A sum of squares for the transverse-field Ising model on an open chain of eight sites

Each site has a spin ½ with Pauli matrices X, Y, Z, and a string is a product of these. Enclose the lowest eigenvalue E₀ of
  (a) H = −4Z₁Z₂ − 3Z₂Z₃ − 2Z₃Z₄ − 3Z₄Z₅ − 2Z₅Z₆ − 3Z₆Z₇ − 4Z₇Z₈ − X₁ − X₂ − X₃ − X₄ − X₅ − X₆ − X₇ − X₈
  (b) H = −Z₁Z₂ + 3Z₂Z₃ + 3Z₃Z₄ − 3Z₄Z₅ + 3Z₅Z₆ + 3Z₆Z₇ − Z₇Z₈ − 3X₁ − 3X₂ − 3X₃ − X₄ − X₅ − 3X₆ − 3X₇ − 3X₈

Bounds are rounded outwards (lower ones down, upper ones up). Unless stated otherwise, percentages come from the rounded numbers as printed.

(a) Giving each term its own lowest eigenvalue, E₀ ≥ −29. The aim is to write the energy as a constant plus squares A†A, whose means cannot be negative. H is unchanged by the site permutation (1 8)(2 7)(3 6)(4 5). Average the ground state over the group that this generates, and write ≃ between operators that then have equal means. Then H ≃ −8Z₁Z₂ − 6Z₂Z₃ − 4Z₃Z₄ − 3Z₄Z₅ − 2X₁ − 2X₂ − 2X₃ − 2X₄. In A†A, two strings with real coefficients leave a cross term only if they commute, and a relative factor i reverses that. Take
  A₁ = 5Z₁Z₂ + 2iY₁Z₂ − 5iZ₁Y₂ + 4iY₂Z₃ − 5Z₁Z₃
    A₁†A₁ = 95 + 20X₁ − 50X₂ + 40Z₁X₂Z₃ − 50Z₂Z₃ − 20X₁X₂ − 20X₁Z₂Z₃ − 40Z₁Z₃
  A₂ = 7 − 6Z₁Z₂ − Z₂Z₃ − 2X₁ − X₂
    A₂² = 91 − 84Z₁Z₂ − 14Z₂Z₃ − 28X₁ − 14X₂ + 12Z₁Z₃ + 4X₁Z₂Z₃ + 4X₁X₂
  A₃ = 6 − 4Z₂Z₃ − 2Z₃Z₄ − 2X₃ + iZ₁Y₂
    A₃†A₃ = 61 − 48Z₂Z₃ − 24Z₃Z₄ − 24X₃ + 16Z₂Z₄ − 8Z₁X₂Z₃
  A₄ = 6 − 3Z₄Z₅ − 2Z₅Z₆ − 2X₅ − Z₃Z₅
    A₄² = 54 − 36Z₄Z₅ − 24Z₅Z₆ − 24X₅ − 12Z₃Z₅ + 12Z₄Z₆ + 6Z₃Z₄ + 4Z₃Z₆ ≃ 54 − 36Z₄Z₅ − 18Z₃Z₄ − 24X₄ + 4Z₃Z₆
Let W = A₁†A₁ + 5A₂² + 5A₃†A₃ + 5A₄², and compare it with the energy term by term:
operator | coefficient in W | in 60H
Z₁Z₂ | 5·(−84) = −420 | −480
Z₂Z₃ | −50 + 5·(−14) + 5·(−48) = −360 | −360
Z₃Z₄ | 5·(−24) + 5·(−18) = −210 | −240
Z₄Z₅ | 5·(−36) = −180 | −180
X₁ | 20 + 5·(−28) = −120 | −120
X₂ | −50 + 5·(−14) = −120 | −120
X₃ | 5·(−24) = −120 | −120
X₄ | 5·(−24) = −120 | −120
Z₁X₂Z₃ | 40 + 5·(−8) = 0 | 0
X₁X₂ | −20 + 5·4 = 0 | 0
X₁Z₂Z₃ | −20 + 5·4 = 0 | 0
Z₁Z₃ | −40 + 5·12 = 20 | 0
Z₂Z₄ | 5·16 = 80 | 0
Z₃Z₆ | 5·4 = 20 | 0
1 | 95 + 5·91 + 5·61 + 5·54 = 1125 | 0
So 60H ≃ W − 1125 − 60Z₁Z₂ − 30Z₃Z₄ − 20Z₁Z₃ − 80Z₂Z₄ − 20Z₃Z₆. As ⟨W⟩ ≥ 0 and no string's mean exceeds 1 in size, E₀ ≥ (−1125 − 60 − 30 − 20 − 80 − 20)/60 = −89/4 = −22.25.

For an upper bound, take these blocks side by side (unnormalized, with Z = 1 on ↑):
  |↑↓↓⟩ + |↓↑↓⟩ + |↓↓↑⟩ + 7|↓↓↓⟩ on sites 1, 2 and 3, with ⟨X₁⟩ = ⟨X₂⟩ = ⟨X₃⟩ = 7/26, ⟨Z₃⟩ = −25/26, ⟨Z₁Z₂⟩ = ⟨Z₂Z₃⟩ = 12/13
  |↑↓⟩ + |↓↑⟩ + 7|↓↓⟩ on sites 4 and 5, with ⟨X₄⟩ = ⟨X₅⟩ = 14/51, ⟨Z₄⟩ = ⟨Z₅⟩ = −49/51, ⟨Z₄Z₅⟩ = 47/51
  |↑↓↓⟩ + |↓↑↓⟩ + |↓↓↑⟩ + 7|↓↓↓⟩ on sites 6, 7 and 8, with ⟨X₆⟩ = ⟨X₇⟩ = ⟨X₈⟩ = 7/26, ⟨Z₆⟩ = −25/26, ⟨Z₆Z₇⟩ = ⟨Z₇Z₈⟩ = 12/13
A term's mean is the product of its parts' means in the blocks. This gives ⟨H⟩ = −4·(12/13) − 3·(12/13) − 2·(−25/26)·(−49/51) − 3·(47/51) − 2·(−49/51)·(−25/26) − 3·(12/13) − 4·(12/13) − 7/26 − 7/26 − 7/26 − 14/51 − 14/51 − 7/26 − 7/26 − 7/26 = −4762/221 ≤ −21.5475.

Hence −22.25 ≤ E₀ ≤ −21.5475, a gap of 3.3% of the trial energy's depth below the spectrum's mean (at 0). Numerically (uncertified) E₀ ≈ −21.8032, so the lower bound has 64% of the slack. Of the unrounded lower bound's slack in the ground state, in shares rounded to add up, the squares in turn hold 18%, 8%, 21%, 21%, and the leftover terms 32%.

(b) Term by term, E₀ ≥ −37. Average as before. Then H ≃ −2Z₁Z₂ + 6Z₂Z₃ + 6Z₃Z₄ − 3Z₄Z₅ − 6X₁ − 6X₂ − 6X₃ − 2X₄. Take
  A₁ = 4 − 3Z₄Z₅ − 2X₅
    A₁² = 29 − 24Z₄Z₅ − 16X₅ ≃ 29 − 24Z₄Z₅ − 16X₄
  A₂ = 7 + 5Z₅Z₆ + Z₆Z₇ − 5X₆ + iY₆Z₇ + Z₅Z₇
    A₂†A₂ = 102 + 72Z₅Z₆ + 34Z₆Z₇ − 68X₆ + 24Z₅Z₇ ≃ 102 + 72Z₃Z₄ + 34Z₂Z₃ − 68X₃ + 24Z₂Z₄
  A₃ = 3 − Z₁Z₂ − 3X₁
    A₃² = 19 − 6Z₁Z₂ − 18X₁
  A₄ = 8 + 3Z₂Z₃ − 6X₂ − 2Z₂Z₄
    A₄² = 113 + 48Z₂Z₃ − 96X₂ − 32Z₂Z₄ − 12Z₃Z₄
Let W = 10A₁² + 7A₂†A₂ + 26A₃² + 5A₄²:
operator | in W | in 80H
Z₁Z₂ | 26·(−6) = −156 | −160
Z₂Z₃ | 7·34 + 5·48 = 478 | 480
Z₃Z₄ | 7·72 + 5·(−12) = 444 | 480
Z₄Z₅ | 10·(−24) = −240 | −240
X₁ | 26·(−18) = −468 | −480
X₂ | 5·(−96) = −480 | −480
X₃ | 7·(−68) = −476 | −480
X₄ | 10·(−16) = −160 | −160
Z₂Z₄ | 7·24 + 5·(−32) = 8 | 0
1 | 10·29 + 7·102 + 26·19 + 5·113 = 2063 | 0
So 80H ≃ W − 2063 − 4Z₁Z₂ + 2Z₂Z₃ + 36Z₃Z₄ − 12X₁ − 4X₃ − 8Z₂Z₄. Thus E₀ ≥ (−2063 − 4 − 2 − 36 − 12 − 4 − 8)/80 = −26.6125.

For an upper bound, take these blocks side by side:
  |↑↑↑⟩ + 5|↑↑↓⟩ + |↑↓↑⟩ + 2|↑↓↓⟩ + |↓↑↑⟩ + 4|↓↑↓⟩ + |↓↓↑⟩ + 2|↓↓↓⟩ on sites 1, 2 and 3, with ⟨X₁⟩ = 52/53, ⟨X₂⟩ = 40/53, ⟨X₃⟩ = 26/53, ⟨Z₃⟩ = −45/53, ⟨Z₁Z₂⟩ = 9/53, ⟨Z₂Z₃⟩ = −33/53
  7|↑↑⟩ + |↑↓⟩ + |↓↑⟩ on sites 4 and 5, with ⟨X₄⟩ = ⟨X₅⟩ = 14/51, ⟨Z₄⟩ = ⟨Z₅⟩ = 49/51, ⟨Z₄Z₅⟩ = 47/51
  |↑↑↑⟩ + |↑↑↓⟩ + |↑↓↑⟩ + |↑↓↓⟩ + 5|↓↑↑⟩ + 4|↓↑↓⟩ + 2|↓↓↑⟩ + 2|↓↓↓⟩ on sites 6, 7 and 8, with ⟨X₆⟩ = 26/53, ⟨Z₆⟩ = −45/53, ⟨X₇⟩ = 40/53, ⟨X₈⟩ = 52/53, ⟨Z₆Z₇⟩ = −33/53, ⟨Z₇Z₈⟩ = 9/53
This gives ⟨H⟩ = −9/53 + 3·(−33/53) + 3·(−45/53)·(49/51) − 3·(47/51) + 3·(49/51)·(−45/53) + 3·(−33/53) − 9/53 − 3·(52/53) − 3·(40/53) − 3·(26/53) − 14/51 − 14/51 − 3·(26/53) − 3·(40/53) − 3·(52/53) ≤ −25.6422.

Hence −26.6125 ≤ E₀ ≤ −25.6422, a gap of 3.8% of the trial energy's depth below the spectrum's mean (at 0). Numerically E₀ ≈ −25.9197, so the lower bound has 71% of the slack. The squares hold 36%, 7%, 10%, 14%, and the leftover terms 33%.